Stability against breakup of charges (+2, −1, −1, −1) of masses (3, 1.5, 1.5, 1)

Four point charges move in continuous three-dimensional space, with H = Σ pᵢ²/2mᵢ + Σᵢ<ⱼ qᵢqⱼ/rᵢⱼ and ħ = 1. Particles 1 to 4 have charges +2, −1, −1, −1 and masses 3, 1.5, 1.5, 1. E is the bottom of the spectrum, at zero total momentum, with identical particles symmetric in space. Labels such as 12 name groups of particles. Is there a bound state, and by how much?

All bounds are rounded outwards (lower ones down, upper ones up). Percentages come from the printed numbers and, except the first trial function's, are rounded down.

By the HVZ theorem the continuum starts at the lowest breakup into two fragments. A trial energy proves binding only against lower bounds on those. A fragment with no attraction counts as 0, and a pair with attraction −g/r and ν = 1/mᵢ + 1/mⱼ has −g²/(2ν). Triples are bounded below by a verified local energy (Barta) or by their pairs. Upper bounds come from Gaussians or from their own breakups. Rounded outwards:
12, 13: g = 2, ν = 1, energy −2
14: g = 2, ν = 4/3, energy −1.5
123: [−2.90674, −2.90149], at least 45% below its pair 12
124, 134: [−2.57322, −2.56785], at least 28% below its pair 12

The breakups, up to symmetry, are:
fragments | their charges | energy
123 + 4 | 0, −1 | [−2.90674, −2.90149]
124 + 3 | 0, −1 | [−2.57322, −2.56785]
12 + 34 | +1, −2 | −2
14 + 23 | +1, −2 | −1.5
234 + 1 | −3, +2 | 0
The lowest is 123 + 4.

A first trial function is exp(−Σ aᵢⱼrᵢⱼ²), with a₁₂ = a₁₃ = 0.77, a₁₄ = 0.0043 and the rest zero. Its kinetic energy is (3/2)Σaν ≈ (3/2)(2 × 0.77 × 1 + 0.0043 × 4/3) ≈ 2.319. Each ⟨1/r⟩ is √(8/(πΩ)), where Ω is the pair's resistance in a network of conductances aᵢⱼ: Ω₁₂ = Ω₁₃ = 1.299, Ω₁₄ = 232.6, Ω₂₃ = 2.597, Ω₂₄ = Ω₃₄ = 233.9. The potential energy is −4 × 1.400 − 2 × 0.1046 + 0.9902 + 2 × 0.1043 ≈ −4.610. The total, about −2.291, is 21% short of −2.90674.

Sums of such Gaussians, symmetrized and with every aᵢⱼ locally optimized as a random search adds terms, under a growing cap on their widths, give in ball arithmetic the upper bounds U. Margins are relative, and rounded down.
Gaussians | U | margin below −2.90674 | below −2.90149 (no proof) | seconds
1 | −2.556 | −12.1% | −12.0% | 0.06
3 | −2.856 | −1.75% | −1.57% | 0.2
8 | −2.892 | −0.508% | −0.328% | 0.8
20 | −2.89847 | −0.285% | −0.105% | 1.5
60 | −2.90114 | −0.193% | −0.0121% | 3.2
200 | −2.90136 | −0.186% | −0.00449% | 12

The best U stays 1.3×10⁻⁴ above the fragments' upper bound, with ⟨r₂₄⟩ = 83 in the last trial state. So no binding is found, though these bounds don't exclude it. A separate splitting of H into triples gives E ≥ −2.9882, so the binding energy is at most 0.0868.